Which orbitals give the best lower bound from a few operators: 8 electrons in 5 orbitals of [CH₂=N···H···SH]⁻ with H1 1.25 Å from N and 1.56 Å from S

The reacting complex [CH₂=N···H···SH]⁻, with H1 1.25 Å from N and 1.56 Å from S, in a straight line. We keep 8 electrons in 5 localized RHF/6-31G* orbitals, and freeze the other 26. Filled in the mean field: 1 = σ(H1–S), 2 = sp(N), 3 = p(S), 4 = σ(H1–N). Empty: 5 = σ*(N–H1–S).

Let a_p and b_p remove an up and a down electron from orbital p, and E_pq = a_p†a_q + b_p†b_q. Then H = Σ h_pq E_pq + ½ Σ (pq|rs) (E_pq E_rs − δ_qr E_ps) is defined by these rounded integrals, with h_pq = h_qp and (pq|rs) = (qp|rs) = (rs|pq). Any others are set to zero. That can drop small repulsion integrals. With that and the rounding, this H is only a model of the active space. Energies are in millihartree.
h11 = −2736, h22 = −2875, h33 = −2127, h44 = −3208, h55 = −2374, h12 = 34, h14 = −173, h15 = 186, h24 = −238, h25 = −104, h45 = −99
(11|11) = 553, (11|22) = 226, (11|33) = 406, (11|44) = 324, (11|55) = 439, (22|22) = 736, (22|33) = 170, (22|44) = 526, (22|55) = 406, (33|33) = 443, (33|44) = 220, (33|55) = 298, (44|44) = 704, (44|55) = 569, (55|55) = 609
(12|12) = 2, (13|13) = 39, (14|14) = 17, (15|15) = 78, (24|24) = 39, (25|25) = 20, (35|35) = 8, (45|45) = 136
(11|12) = −15, (11|14) = 29, (11|15) = 28, (11|24) = 11, (11|25) = 10, (11|45) = −77, (22|12) = 8, (22|14) = −19, (22|15) = −70, (22|24) = 20, (22|25) = 14, (22|45) = 132, (33|12) = −9, (33|14) = 4, (33|15) = 59, (33|24) = 7, (33|25) = 5, (33|45) = −44, (44|12) = −5, (44|14) = 8, (44|15) = −111, (44|24) = 40, (44|25) = 33, (44|45) = 81, (55|12) = −10, (55|14) = 40, (55|15) = −96, (55|24) = 29, (55|25) = 27, (55|45) = −41
(12|14) = −2, (12|24) = −6, (12|25) = −5, (12|45) = 5, (13|34) = −2, (13|35) = 15, (14|15) = −20, (14|25) = 2, (14|45) = −41, (15|24) = −6, (15|25) = −7, (15|45) = 9, (24|25) = 26, (24|45) = 7, (25|45) = 4, (34|35) = −2

E₀ is the lowest energy of this finite-basis H for 8 electrons with total spin 0. ⟨H⟩ is linear in the moments γ_pq = ⟨E_pq⟩ and Γ(pq|rs) = ⟨E_pq E_rs⟩ − δ_qr γ_ps, the spin-free one- and two-electron reduced density matrices (RDMs). As H is real, we can take the state to be real, with γ_pq = γ_qp and Γ(pq|rs) = Γ(rs|pq) = Γ(qp|sr). Minimizing ⟨H⟩ over all values of the moments that meet a chosen set of necessary conditions is a semidefinite program, and gives a lower bound (the variational 2-RDM method, or bootstrap).

Our operators are the excitations E_pq, the triplet excitations M_pq = √6 b_p†a_q, the singlet pairs S_pq = b_q a_p + b_p a_q, the triplet pairs T_pq = √6 a_q a_p, the hole pairs S† and T†, and c_p = √2 a_p and c†. The square roots only clear fractions. Averaging a state over all directions of its spin leaves γ and Γ unchanged, so we always do so, for trial states too. Then γ and Γ determine the averages of our operators' products. Normal ordering gives
⟨E_pq†E_rs⟩ = δ_pr γ_qs + Γ(qp|rs)
⟨M_pq†M_rs⟩ = 3δ_pr γ_qs − Γ(qp|rs) − 2Γ(qs|rp)
⟨T_pq†T_rs⟩ = Γ(pr|qs) − Γ(ps|qr)
For holes, add 2δ_pq w_rs + 2δ_rs w_pq − δ_ps w_rq − δ_rq w_ps to each Γ(pq|rs), where w = δ − γ.

The N-representability conditions that we impose are:
- Sum rules, two for the number of electrons and one for the total spin: Σ γ_pp = 8, Σ_r Γ(pq|rr) = 7γ_pq and Σ_r Γ(pr|rq) = −2γ_pq.
- Box bounds: 0 ≤ γ_pp ≤ 2, 0 ≤ Γ(pp|qq) ≤ 4, and any other γ is within ±1 and Γ within ±2.
- ⟨A†A⟩ ≥ 0 for each single operator A above.
- The square O†O has ⟨O†O⟩ ≥ 0 for every real combination O of the operators in a chosen basis, so that their moment matrix ⟨A†B⟩ is positive semidefinite. It has a block for each type of operator, and the constant 1 counts as type E. Complete blocks give the P (S, T), Q (S†, T†) and G (E, M) conditions. With only two holes, Q alone would already be exact.

This H is small enough to diagonalize, so we do that first. To make a trial state, we take the main kets of the exact lowest state, and optimize and round their amplitudes. This trial state, which we don't normalize, gives an upper bound. In its kets, pq creates the singlet pair a_p†b_q† + a_q†b_p†, and pp creates a_p†b_p†.
ψ = 500|11 22 33 44⟩ − 39|11 22 33 55⟩ − 21|22 33 44 55⟩ − 5|11 22 33 45⟩ − 4|11 33 44 55⟩ − 2|11 22 44 55⟩ − 2|11 24 33 55⟩ + 2|11 25 33 44⟩ − 2|12 33 44 55⟩
Its energy is U ≈ −12176.021, and its correlation energy, counted from its first ket, is 14.0. The orbitals hold 2.00, 2.00, 2.00, 1.99 and 0.02 electrons, each rounded separately. By the gap we mean U minus the lower bound, and by a gain or loss a rise or fall of the lower bound. We also solve with complete blocks beforehand, and use that bound and E₀ to judge our progress and decide when to stop.

We start with these operators in the basis:
Complete blocks: S†, T
The bound is then −12715.

A complete block is the same condition in any orbitals, but a few operators are not, and nor are the box bounds. We add up to 15 operators in these orbitals, and then start again in atom-centred orbitals that span the same space. To set that budget, we made a first run in each set of orbitals, not shown here. Each could go past 15 operators while its gap was still large, but had to stop once it had 27 or more. They added 8 and 9 respectively. We took the smallest number, but at least 15. At each step we look for single operators or small groups that would rule out the current minimizer, and shortlist them, mainly by cheap estimates that use ψ. We try each candidate by solving again, and keep the one that raises the bound most per operator. Those that we show or work through are picked afterwards: the winner, and a sample that favours large gains and violations. Choices are made before rounding, and ties or very near ties are broken arbitrarily. Gains, losses and computed bounds follow from the rounded gaps, so a very small gain or loss shows as zero. Moments, matrix entries, weights and other diagnostics are each rounded from unrounded values, so they can disagree in the last digits, or show as zero when small. Numbers are computed in floating point unless they are called proved. Proved bounds are rounded outwards, and the windows between them come from the printed numbers, as do percentages. By the minimizer we mean the optimal moments, taken near their analytic centre if they aren't unique.

In tables, O combines the new operators, and perhaps some already in the basis, so that its square has a negative average at the minimizer.

Steps 1 and 2, showing only what we keep:
step | gap | add | O | ⟨O†O⟩ | in ψ | gain
1 | 539 | T24†, T25† | T24† + T25† | −5.8 | 0 | 310
2 | 229.1 | T12† | T12† + T24† | −7.7 | 0 | 71.1

The dual solution is a certificate: it writes ⟨H⟩ as the bound plus nonnegative terms, such as weighted squares. A term's slack is its value in ψ, so the slacks add up to the gap and show where the bound, or ψ, falls short. In a tight certificate, an operator's square can therefore have a large weight only if the operator nearly annihilates ψ. A certificate's split into squares isn't unique, so squares that we quote in different places can come from different splits.

Step 3. The gap is 158.0. We try 22 candidates, and show 10.
Terms with most slack, taking at most one from each block: the square of T35 − 0.34 T13 + 0.07 T34 + 0.05 T23 with weight 95 has 74.
(a) The minimizer has Γ(12|54) = −0.75 (0.00 in ψ; coefficient 10 in ⟨H⟩, counting every term with this moment) and Γ(14|52) = 0.74 (0.00 in ψ; coefficient 4 in ⟨H⟩). For A = T15† and B = T24†,
⟨A†A⟩ = 6 − 3γ11 − 3γ55 + Γ(11|55) − Γ(15|51) = 0
⟨A†B⟩ = Γ(12|54) − Γ(14|52) = −1.49, ⟨B†B⟩ = 6 − 3γ22 − 3γ44 + Γ(22|44) − Γ(24|42) = 0
So O = A + B has ⟨O†O⟩ = −3.0, against 0 in ψ.
Adding T15† gains 14.8.
(b) The minimizer has Γ(15|33) = −0.94 (0.00 in ψ; coefficient 118 in ⟨H⟩), γ11 = 1.95, γ15 = −0.05, γ55 = 0.20, Γ(11|33) = 3.90, Γ(13|31) = −1.95, Γ(13|35) = 0.89, Γ(33|55) = 0.39 and Γ(35|53) = −0.20. For O = M31 − M35,
⟨O†O⟩ = [3γ11 − 2Γ(11|33) − Γ(13|31)] + [3γ55 − 2Γ(33|55) − Γ(35|53)] − 2[3γ15 − Γ(13|35) − 2Γ(15|33)] = 0.00 + 0.02 − 1.68 = −1.66, against less than 0.01 in ψ.
Adding M31 and M35 gains 96.9.
(c) For O = E31 − E35,
⟨O†O⟩ = [γ11 + Γ(13|31)] + [γ55 + Γ(35|53)] − 2[γ15 + Γ(13|35)] = 0.00 + 0.00 − 1.68 = −1.68, against less than 0.01 in ψ.
Adding E31 and E35 gains 99.9.
Gains from other candidates: E14 and E24 → 14.4; E41 and E42 → 14.1; E41 and E45 → 95.8; M15 and M33 → 82.3; M15 and M44 → 91.4; M31, M32 and M35 → 106.6; T14† → 31.4.
We keep E31 and E35. Since E31 puts an electron into the nearly full p(S), it nearly annihilates ψ, and its square averages to about 0 there. The new certificate has E31 in the square of E31 − 0.76 E35, with weight 138.

Step 4. The gap is 58.1. We try 22 candidates.
Terms with most slack: the square of T25 − 0.52 T15 + 0.46 T14 + 0.34 T12 + … with weight 12 has 26.
The off-diagonal moments that lower the minimizer's energy most, relative to ψ, are Γ(11|24) = −1.90 (0.00 in ψ; coefficient 22 in ⟨H⟩), Γ(11|45) = 0.20 (−0.04 in ψ; coefficient −154 in ⟨H⟩), Γ(12|33) = 1.83 (0.00 in ψ; coefficient −18 in ⟨H⟩) and Γ(25|44) = −0.43 (0.02 in ψ; coefficient 66 in ⟨H⟩).
As a check, we then solve for each operator not yet in block E, with these gains: the constant → 0.0; E11 → 0.0; E12 → 0.0; E13 → 0.0; E14 → 0.0; E15 → 0.0; E21 → 0.0; E22 → 0.0; E23 → 0.0; E24 → 0.0; E25 → 0.0; E32 → 12.7; E33 → 0.0; E34 → 5.3; E41 → 0.0; E42 → 0.0; E43 → 0.0; E44 → 0.0; E45 → 0.0; E51 → 0.0; E52 → 0.0; E53 → 0.0; E54 → 0.0; E55 → 0.0.
And for each not yet in block T†: T13† → 0.0; T14† → 35.8; T15† → 8.5; T23† → 0.0; T34† → 0.0; T35† → 0.0; T45† → 9.0.
The best of these is also the best of our candidates. We keep T14†, which puts a triplet pair into σ(H1–S) and σ(H1–N). Since T14† puts an electron into the nearly full σ(H1–S), it nearly annihilates ψ, and its square averages to about 0 there. The new certificate has T14† in the square of T14† + 0.003 T12† + …, with weight 686, and its cross terms with T14† supply 4.6 of the coefficient 22 of Γ(11|24) in ⟨H⟩.

Step 5. The gap is 22.33. We try 22 candidates, and show 6.
Terms with most slack: the square of T45 − 0.33 T15 − 0.17 T24 + 0.12 T12 + … with weight 34 has 11; the square of S44† + 0.74 S11† − 0.47 S14† + 0.28 S45† + … with weight 131 has 2.2.
(a) The minimizer has Γ(24|45) = 0.42 (−0.01 in ψ; coefficient 14 in ⟨H⟩) and Γ(25|44) = −0.38 (0.02 in ψ; coefficient 66 in ⟨H⟩). For A = T24† and B = T45†,
⟨A†A⟩ = 6 − 3γ22 − 3γ44 + Γ(22|44) − Γ(24|42) = 0
⟨A†B⟩ = 3γ25 + Γ(24|45) − Γ(25|44) = 0.90, ⟨B†B⟩ = 6 − 3γ44 − 3γ55 + Γ(44|55) − Γ(45|54) = 0
So O = A − B has ⟨O†O⟩ = −1.8, against 0 in ψ.
Adding T45† gains 12.55.
(b) The minimizer has Γ(33|45) = −0.33 (−0.04 in ψ; coefficient −88 in ⟨H⟩). For A = M35, B = M34 and C = M31,
⟨A†A⟩ = 3γ55 − 2Γ(33|55) − Γ(35|53) = 0.01
⟨A†B⟩ = 3γ45 − 2Γ(33|45) − Γ(34|53) = 0.29, ⟨B†B⟩ = 3γ44 − 2Γ(33|44) − Γ(34|43) = 0.12
⟨A†C⟩ = 3γ15 − Γ(13|35) − 2Γ(15|33) = 0.11, ⟨B†C⟩ = 3γ14 − Γ(13|34) − 2Γ(14|33) = −0.09, ⟨C†C⟩ = 3γ11 − 2Γ(11|33) − Γ(13|31) = 0.10
So O = A − 0.8B − 0.5C has ⟨O†O⟩ = −0.53, against less than 0.001 in ψ.
Adding M31, M34 and M35 gains 8.47.
(c) The minimizer has Γ(34|53) = 0.32 (0.02 in ψ; coefficient −4 in ⟨H⟩), γ44 = 1.98, γ45 = −0.02, γ55 = 0.08, Γ(34|43) = −1.94 and Γ(35|53) = 0.00. For O = E34 − 0.9 E35,
⟨O†O⟩ = [γ44 + Γ(34|43)] + 0.81[γ55 + Γ(35|53)] − 1.8[γ45 + Γ(34|53)] = 0.04 + 0.06 − 0.54 = −0.44, against less than 0.001 in ψ.
Adding E34 gains 8.87.
Gains from other candidates: M33, M42 and M45 → 14.72; M42 and M45 → 6.80; T15† → 10.31.
We keep T45†, which puts a triplet pair into σ(H1–N) and σ*(N–H1–S).

Step 6. The gap is 9.78. We try 22 candidates, and show 9.
Slack in each block or other part of the certificate, leaving out any that rounds to zero: S† 1.2, T 8.6.
Terms with most slack: the square of T35 + 0.11 T34 + 0.04 T23 + … with weight 39 has 4.6; the square of S44† − 0.47 S14† + 0.28 S11† + 0.17 S22† + … with weight 230 has 1.2.
(a) The minimizer has Γ(14|51) = −0.28 (0.02 in ψ; coefficient −40 in ⟨H⟩) and Γ(11|45) = 0.26 (−0.04 in ψ; coefficient −154 in ⟨H⟩). For A = T14† and B = T15†,
⟨A†A⟩ = 6 − 3γ11 − 3γ44 + Γ(11|44) − Γ(14|41) = 0
⟨A†B⟩ = −3γ45 + Γ(11|45) − Γ(14|51) = 0.61, ⟨B†B⟩ = 6 − 3γ11 − 3γ55 + Γ(11|55) − Γ(15|51) = 0
So O = A − B has ⟨O†O⟩ = −1.2, against 0 in ψ.
Adding T15† gains 9.75.
(b) The minimizer has Γ(34|53) = 0.33 (0.02 in ψ; coefficient −4 in ⟨H⟩), γ44 = 1.98, γ45 = −0.02, γ55 = 0.03, Γ(34|43) = −1.98 and Γ(35|53) = −0.03. For O = E34 − E35,
⟨O†O⟩ = [γ44 + Γ(34|43)] + [γ55 + Γ(35|53)] − 2[γ45 + Γ(34|53)] = 0.00 + 0.00 − 0.62 = −0.62, against less than 0.001 in ψ.
Adding E34 gains 6.54.
Gains from other candidates: E14 and E15 → 6.34; E14 and E25 → 0.39; M11, M12 and M45 → 6.70; M14, M15 and M25 → 6.48; M32 and M35 → 0.51; M33 and M54 → 2.27; M34 and M35 → 6.46.
We keep T15†, which puts a triplet pair into σ(H1–S) and σ*(N–H1–S).

With 8 operators added, the bound is −12176.047 and the gap is 0.026. We stop here, because little is left to gain in this way.

The sum-of-squares certificate for the conditions that we chose, rounded to rational numbers and verified in exact arithmetic, proves E₀ ≥ −12176.047. These are some of its main squares:
weight | operator | slack
883 | S24† + 0.11 S25† + 0.07 S44† + 0.06 S22† + … | <0.0001
769 | S12† + 0.06 S14† + … | 0.001
761 | S14† + 0.08 S11† + 0.06 S44† − 0.04 S45† + … | 0.014

With the trial state, we have proved −12176.047 ≤ E₀ ≤ −12176.020, a window of 0.027, or 0.19% of ψ's correlation energy. Our earlier diagonalization gave E₀ ≈ −12176.04697, so the lower bound is off by 0.00003 and the upper by 0.02697.

Now take atom-centred orbitals. In terms of the first set of orbitals χ, they are:
1 = s(H1) ≈ 0.39χ1 + 0.49χ4 − 0.78χ5
2 = sp(S→H1) ≈ 0.91χ1 − 0.08χ4 + 0.40χ5
3 = sp(N) ≈ χ2
4 = p(S) ≈ χ3
5 = sp(N→H1) ≈ −0.13χ1 + 0.87χ4 + 0.48χ5
The integrals are rounded afresh, so E₀ may change a little:
h11 = −2732, h22 = −2514, h33 = −2878, h44 = −2127, h55 = −3069, h12 = −295, h13 = −36, h15 = −295, h23 = 26, h25 = 8, h35 = −251
(11|11) = 845, (11|22) = 406, (11|33) = 345, (11|44) = 294, (11|55) = 476, (22|22) = 578, (22|33) = 200, (22|44) = 433, (22|55) = 241, (33|33) = 736, (33|44) = 170, (33|55) = 617, (44|44) = 443, (44|55) = 197, (55|55) = 849
(12|12) = 11, (13|13) = 6, (14|14) = 3, (15|15) = 13, (24|24) = 45, (35|35) = 58
(11|12) = 11, (11|13) = −35, (11|15) = 12, (11|23) = −4, (11|25) = −3, (11|35) = 39, (22|12) = 14, (22|13) = −16, (22|15) = −3, (22|23) = −7, (22|25) = 7, (22|35) = 14, (33|12) = −2, (33|13) = 18, (33|15) = −24, (33|23) = 4, (33|25) = 11, (33|35) = 25, (44|12) = −2, (44|13) = −9, (44|23) = −3, (44|25) = 5, (44|35) = 10, (55|12) = −7, (55|15) = −11, (55|23) = 5, (55|25) = 14, (55|35) = 56
(12|15) = −2, (13|35) = −7, (14|24) = 2, (15|25) = −3, (15|35) = 4, (23|35) = 2, (25|35) = 2

As before, we first diagonalize H, solve with complete blocks, and make a trial state:
ψ = 200|22 33 44 55⟩ + 142|15 22 33 44⟩ + 111|12 33 44 55⟩ − 72|11 25 33 44⟩ + 61|11 22 33 44⟩ + 43|11 33 44 55⟩ + 9|13 22 44 55⟩ − 8|11 22 35 44⟩ − 7|11 23 44 55⟩ − 3|11 22 44 55⟩
Its energy is U ≈ −12181.596, and its correlation energy, counted from the determinant of its most occupied natural orbitals, is 14.3. The orbitals hold 0.80, 1.68, 2.00, 2.00 and 1.52 electrons.

With the same starting basis, the bound is −12225.1.

Step 1. The gap is 43.5. We try 22 candidates, and show 11.
Terms with most slack: the square of T13 + 0.93 T15 + 0.59 T35 + 0.34 T12 + … with weight 20 has 15; 7.2(2 + Γ(34|45)) has 15; the square of S55† + 0.78 S12† + 0.71 S11† − 0.56 S25† + … with weight 96 has 3.8.
(a) The minimizer has Γ(23|52) = 1.42 (0.05 in ψ; coefficient 0 in ⟨H⟩) and Γ(22|35) = −1.42 (−0.07 in ψ; coefficient 28 in ⟨H⟩). For A = T23† and B = T25†,
⟨A†A⟩ = 6 − 3γ22 − 3γ33 + Γ(22|33) − Γ(23|32) = 0
⟨A†B⟩ = −3γ35 + Γ(22|35) − Γ(23|52) = −2.79, ⟨B†B⟩ = 6 − 3γ22 − 3γ55 + Γ(22|55) − Γ(25|52) = 0
So O = A + B has ⟨O†O⟩ = −5.6, against 0 in ψ.
Adding T23† and T25† gains 11.6.
(b) The minimizer has Γ(35|44) = 1.98 (−0.07 in ψ; coefficient 20 in ⟨H⟩) and Γ(34|45) = −2 (0.04 in ψ; coefficient 0 in ⟨H⟩). For A = T34† and B = T45†,
⟨A†A⟩ = 6 − 3γ33 − 3γ44 + Γ(33|44) − Γ(34|43) = 0
⟨A†B⟩ = 3γ35 + Γ(34|45) − Γ(35|44) = −4.04, ⟨B†B⟩ = 6 − 3γ44 − 3γ55 + Γ(44|55) − Γ(45|54) = 0
So O = A + B has ⟨O†O⟩ = −8.1, against 0 in ψ.
Adding T34† and T45† gains 18.3.
(c) The minimizer has Γ(34|45) = −2 (0.04 in ψ; coefficient 0 in ⟨H⟩), γ33 = 2.00, γ35 = −0.02, γ55 = 1.52, Γ(34|43) = −2.00 and Γ(45|54) = −1.52. For O = E43 + E45,
⟨O†O⟩ = [γ33 + Γ(34|43)] + [γ55 + Γ(45|54)] + 2[γ35 + Γ(34|45)] = 0.00 + 0.00 − 4.04 = −4.04, against 0 in ψ.
Adding E43 and E45 gains 18.3.
Gains from other candidates: E22, E35 and E44 → 15.9; E34 and E54 → 17.5; E35 and E44 → 15.9; M22, M32 and M35 → 12.7; M35 and M44 → 18.3; M35, M44 and M53 → 18.3; M43 and M45 → 18.3; T13† and T15† → 9.1.
We keep T34† and T45†.

Step 2. The gap is 25.24. We try 22 candidates, and show 8.
Terms with most slack: the square of T13 + 0.72 T15 + 0.61 T35 − 0.36 T23 + … with weight 26 has 10; the square of S55† + 0.9 S15† + 0.85 S11† + 0.57 S22† + … with weight 82 has 3.8.
(a) The minimizer has Γ(12|44) = 1.68 (1.23 in ψ; coefficient −4 in ⟨H⟩). For A = M41 and B = M42,
⟨A†A⟩ = 3γ11 − 2Γ(11|44) − Γ(14|41) = 0.00
⟨A†B⟩ = 3γ12 − 2Γ(12|44) − Γ(14|42) = −0.46, ⟨B†B⟩ = 3γ22 − 2Γ(22|44) − Γ(24|42) = 0.00
So O = A + B has ⟨O†O⟩ = −0.92, against 0 in ψ.
Adding M41 and M42 gains 4.58.
(b) The minimizer has Γ(13|44) = −0.73 (0.12 in ψ; coefficient −18 in ⟨H⟩) and Γ(14|43) = 0.77 (−0.06 in ψ; coefficient 0 in ⟨H⟩). For A = T14† and B = T34†,
⟨A†A⟩ = 6 − 3γ11 − 3γ44 + Γ(11|44) − Γ(14|41) = 0
⟨A†B⟩ = −3γ13 + Γ(13|44) − Γ(14|43) = −1.65, ⟨B†B⟩ = 6 − 3γ33 − 3γ44 + Γ(33|44) − Γ(34|43) = 0
So O = A + B has ⟨O†O⟩ = −3.3, against 0 in ψ.
Adding T14† gains 3.12.
Gains from other candidates: E31 and E51 → 2.74; E41 and E42 → 4.58; E41 and E45 → 2.77; T12† and T35† → 0.52; T13† and T25† → 0.81; T24† → 0.61.
We keep T14†, which puts a triplet pair into s(H1) and p(S).

Step 3. The gap is 22.12. We try 22 candidates, and show 10.
(a) The minimizer has Γ(25|53) = 0.57 (0.04 in ψ; coefficient 4 in ⟨H⟩) and Γ(23|55) = −0.58 (−0.05 in ψ; coefficient 10 in ⟨H⟩). For A = T25† and B = T35†,
⟨A†A⟩ = 6 − 3γ22 − 3γ55 + Γ(22|55) − Γ(25|52) = 0
⟨A†B⟩ = −3γ23 + Γ(23|55) − Γ(25|53) = −1.05, ⟨B†B⟩ = 6 − 3γ33 − 3γ55 + Γ(33|55) − Γ(35|53) = 0
So O = A + B has ⟨O†O⟩ = −2.1, against 0 in ψ.
Adding T25† and T35† gains 3.31, though neither helps alone.
(b) The minimizer has Γ(24|43) = −0.44 (0.03 in ψ; coefficient 0 in ⟨H⟩) and Γ(23|44) = 0.40 (−0.06 in ψ; coefficient −6 in ⟨H⟩). For A = T24† and B = T34†,
⟨A†A⟩ = 6 − 3γ22 − 3γ44 + Γ(22|44) − Γ(24|42) = 0
⟨A†B⟩ = −3γ23 + Γ(23|44) − Γ(24|43) = 0.93, ⟨B†B⟩ = 6 − 3γ33 − 3γ44 + Γ(33|44) − Γ(34|43) = 0
So O = A − B has ⟨O†O⟩ = −1.9, against 0 in ψ.
Adding T24† gains 7.75.
Gains from other candidates: E14 and E24 → 2.23; E25 and E35 → 3.24; E41 and E42 → 2.39; E42 and E43 → 1.35; M14 and M24 → 1.90; M23, M44 and M53 → 2.99; M41 and M42 → 2.39; M42 and M43 → 1.35.
We keep T24†, which puts a triplet pair into sp(S→H1) and p(S). The new certificate has T24† in the square of T24† − 0.03 T14† − 0.002 T34† + …, with weight 617, and its cross terms with T24† supply −2.2 of the coefficient −6 of Γ(23|44) in ⟨H⟩.

Step 4. The gap is 14.37. We try 22 candidates, and show 8.
add | O | ⟨O†O⟩ | in ψ | gain
E11, E12, E32, E52 | E32 + 0.7 E52 + 0.6 E12 − 0.2 E11 | −0.57 | 0.021 | 11.42
E12, E32, E52 | E32 + 0.8 E52 + 0.6 E12 | −0.55 | 0.014 | 9.81
E31, E51 | E31 − 0.3 E51 | −0.10 | 0.043 | 5.60
M12, M32, M52 | M32 + 0.8 M52 + 0.5 M12 | −0.49 | 0.035 | 9.44
T13†, T15† | T13† + T15† | −1.0 | 0 | 6.03
T13†, T15†, T25†, T35† | T13† + T15† + 0.9 T25† + 0.7 T35† | −2.3 | 0 | 13.92
T15†, T23†, T25† | T23† − 0.7 T25† + 0.6 T15† | −1.1 | 0 | 7.30
T23†, T25† | T23† − T25† | −1.0 | 0 | 6.03
We keep T13†, T15†, T25† and T35†.

Step 5. The gap is 0.452. We try 17 candidates, and show 9.
add | O | ⟨O†O⟩ | in ψ | gain
E23, E53 | E23 − 0.8 E53 | −0.024 | 0.013 | 0.267
E25, E31, E51 | E31 − 0.1 E25 − 0.1 E51 | −0.0022 | 0.0059 | 0.027
E32, E35 | E32 − E35 | −0.037 | 0.0067 | 0.350
M15, M25, M31 | M31 − 0.8 M25 − 0.4 M15 | −0.057 | 0.0080 | 0.054
M25, M31 | M31 − 0.1 M25 | −0.0038 | 0.0043 | 0.026
M25, M31, M52 | M31 − 0.1 M25 − 0.1 M52 | −0.010 | 0.0037 | 0.057
M32, M35 | M32 − M35 | −0.023 | 0.020 | 0.197
T12† | T12† − T35† | −0.16 | 0 | 0.421
T23† | T15† + T23† | −0.10 | 0 | 0.421
We keep T12†, which puts a triplet pair into s(H1) and sp(S→H1).

With 9 operators added, the bound is −12181.627 and the gap is 0.031. We stop here, because little is left to gain in this way.

The sum-of-squares certificate for the conditions that we chose, rounded to rational numbers and verified in exact arithmetic, proves E₀ ≥ −12181.628. These are some of its main squares:
weight | operator | slack
841 | S35† + 0.18 S13† + 0.07 S15† + 0.06 S55† + … | 0.0004
705 | S23† + 0.21 S13† + 0.06 S12† + 0.04 S25† + … | 0.0002
568 | S25† + 0.29 S12† + 0.25 S15† − 0.04 S22† + … | 0.0001
The operator S13† + 1.6 S35† puts an electron into the bonding combination of s(H1) and sp(N→H1), φ1 + 1.6φ5 (where φ_p is orbital p), which already holds 1.99 electrons. So its square averages to only 0.00048 in ψ, against 0.0027 for S13† alone.
The operator S13† + 1.9 S23† puts an electron into the bonding combination of s(H1) and sp(S→H1), φ1 + 1.9φ2, which already holds 2.00 electrons. So its square averages to only 0.00061 in ψ, against 0.0027 for S13† alone.
The operator S12† + 1.6 S25† puts an electron into the bonding combination of s(H1) and sp(N→H1), φ1 + 1.6φ5, which already holds 1.99 electrons. So its square averages to only 0.0006 in ψ, against 0.41 for S12† alone.

With the trial state, we have proved −12181.628 ≤ E₀ ≤ −12181.595, a window of 0.033, or 0.23% of ψ's correlation energy. Our earlier diagonalization gave E₀ ≈ −12181.627, so the lower bound is off by 0.001 and the upper by 0.032.

Each set of orbitals has its own trial state, and complete blocks would leave them gaps of 0.026 and 0.031. So to compare them, we give how far each gap is above that:
operators added, at most | localized orbitals | atom-centred orbitals
0 | 539 | 43.5
2 | 229.1 | 25.21
4 | 158.0 | 14.34
5 | 58.1 | 14.34
7 | 9.75 | 14.34
9 | 0.000 | 0.000
The search in localized orbitals stopped at 8 operators, so its column can't improve beyond that.